Certifying the spin gap of o-divinylbenzene in the Hubbard model

The molecule is C₁₀H₁₀, with the SMILES C=Cc1ccccc1C=C. Its 10 carbons, numbered in that order, have one π orbital each, and the 10 bonds are 1–2–…–10 and 3–8. The Hamiltonian is H = −t Σ hᵢⱼ + U Σ nᵢ↑nᵢ↓, where hᵢⱼ = Σσ (c†ᵢσ cⱼσ + h.c.) hops along a bond. Here t = 1 and U = 3, so energies are in units of t.

For 10 π electrons in this finite lattice model, E(S) is the lowest energy with total spin S. Which spin lies lowest, and by how much?

Bounds are rounded outwards (lower ones down, upper ones up). Gaps and percentages come from the rounded numbers.

The Hückel levels are ±2.247, ±1.414 (twice), ±0.802 and ±0.555, so 10 free electrons close a shell below a gap of 1.110. Atom by atom, the frontier orbitals are (0.48, 0.27, −0.33, −0.12, 0.27, 0.27, −0.12, −0.33, 0.27, 0.48) at −0.555 and (0.48, −0.27, −0.33, 0.12, 0.27, −0.27, −0.12, 0.33, 0.27, −0.48) at 0.555. Atoms 1, 3, 5, 7 and 9 form one sublattice, against five in the other, so Lieb's theorem gives S = 0, but not the size of the gap. The table has the first four of the six possible spins.

S | multiplets | free electrons | E(S) ≤ (Lanczos vector)
0 | 19,404 | −12.86 | −7.102
1 | 29,700 | −11.75 | −6.446
2 | 12,375 | −10.15 | −5.524
3 | 1,925 | −7.32 | −4.074

The trial states suggest Δ = E(1) − E(0) ≈ 0.656, but a positive lower bound on Δ needs a lower bound on E(1) above −7.102. We minimize ⟨H⟩ over moments for which ⟨A†B⟩ is a positive semidefinite matrix, and verify the dual solution in interval arithmetic. The sector enters as ⟨A†Z⟩ = 0 for Z = Σnᵢ − 10 and the total Sᶻ − S and S⁺, which annihilate a multiplet's top state. Moments are averaged over particle–hole conjugation and the symmetry (1↔10, 2↔9, 3↔8, 4↔7, 5↔6). Rung 0 draws A and B from 1, cᵢσ, nᵢ, nᵢ↑nᵢ↓, cᵢ↑cᵢ↓ and the spins Sᵢ, and each later rung adds a family, all together with adjoints, spin-rotated images and i ↔ j.

rung | added | moments | seconds | E(0) ≥ | E(1) ≥ | Δ ≥ | Δ ≤
0 | – | 120 and 205 | 0.3 | −12.865 | −11.755 | −4.653 | 6.419
1 | nᵢ↓cᵢ↑ on the 10 atoms | 155 and 275 | 0.4 | −7.703 | −7.207 | −0.105 | 1.257
2 | Sᶻᵢcⱼ↑ + S⁻ᵢcⱼ↓ on the 10 bonds | 278 and 535 | 1.1 | −7.358 | −6.786 | 0.316 | 0.912
3 | Sᶻᵢcₖ↑ + S⁻ᵢcₖ↓ on the 12 pairs i, k two bonds apart | 537 and 1073 | 4.0 | −7.258 | −6.716 | 0.386 | 0.812
4 | c†ᵢσ cⱼσ′ and cᵢσ cⱼσ′ on the 10 bonds | 691 and 1396 | 7.0 | −7.254 | −6.706 | 0.396 | 0.808
5 | c†ⱼ↓cᵢ↑cᵢ↓ on the 10 bonds | 940 and 1926 | 13 | −7.238 | −6.664 | 0.438 | 0.792
6 | nᵢcⱼ↑ on the 10 bonds | 1255 and 2588 | 28 | −7.199 | −6.632 | 0.470 | 0.753

Rung 2 is the first to prove Δ > 0, and the last bracket is 43% as wide as the expected gap. For the other spins, rung 1 without the condition on S⁺ gives E(S) ≥ −6.165 for all S ≥ 2. So the ground state is a singlet, and these bounds put every other spin at least 0.470 higher. The differences of each rung's two lower bounds, 0.496, 0.572, 0.542, 0.548, 0.574 and 0.567 from rung 1 on, are only estimates. At rung 5, a rotation-invariant mixture with only ⟨S²⟩ ≥ 2 has 940 moments and gives E(1) ≥ −7.206, a loss of 0.542. Keeping Sᶻ = 1 but dropping the condition on S⁺ gives −6.664, with no loss at these digits.

Some uncertified moments at rung 6, beside the symmetry-averaged trial states', are:

moment | S = 0, optimum | S = 0, trial | S = 1, optimum | S = 1, trial
⟨Sᶻ₁⟩ | 0.000 | 0.000 | 0.238 | 0.273
⟨Sᶻ₂⟩ | 0.000 | 0.000 | 0.047 | 0.031
⟨Sᶻ₃⟩ | 0.000 | 0.000 | 0.084 | 0.100
⟨Sᶻ₄⟩ | 0.000 | 0.000 | 0.060 | 0.028
⟨Sᶻ₅⟩ | 0.000 | 0.000 | 0.072 | 0.068
⟨h₁₂⟩ | 1.464 | 1.500 | 1.064 | 1.037
⟨h₂₃⟩ | 0.758 | 0.712 | 1.012 | 1.044
⟨h₃₄⟩ | 1.097 | 1.108 | 0.955 | 0.921
⟨h₃₈⟩ | 1.013 | 1.039 | 0.768 | 0.717
⟨h₄₅⟩ | 1.170 | 1.183 | 1.148 | 1.213
⟨h₅₆⟩ | 1.136 | 1.148 | 0.999 | 0.942
electrons per orbital at −0.802 | 1.788 | 1.810 | 1.613 | 1.660
electrons per orbital at −0.555 | 1.725 | 1.766 | 1.261 | 1.191
electrons per orbital at 0.555 | 0.275 | 0.234 | 0.739 | 0.809
electrons per orbital at 0.802 | 0.212 | 0.190 | 0.387 | 0.340

For other values of U the first rungs give these lower bounds on Δ.

U | E(0) ≤ | E(1) ≤ | difference | rung 1 | rung 2 | rung 3 | rung 4 | rung 5 | rung 6
1 | −10.560 | −9.597 | 0.963 | 0.721 | 0.852 | 0.873 | 0.880 | 0.907 | 0.921
2 | −8.644 | −7.833 | 0.811 | 0.263 | 0.568 | 0.608 | 0.620 | 0.663 | 0.690
4 | −5.902 | −5.382 | 0.520 | −0.355 | 0.123 | 0.225 | 0.233 | 0.268 | 0.300
8 | −3.333 | −3.085 | 0.248 | −0.583 | −0.131 | 0.025 | 0.027 | 0.043 | 0.067
16 | −1.731 | −1.608 | 0.123 | −0.403 | −0.113 | 0.013 | 0.014 | 0.019 | 0.028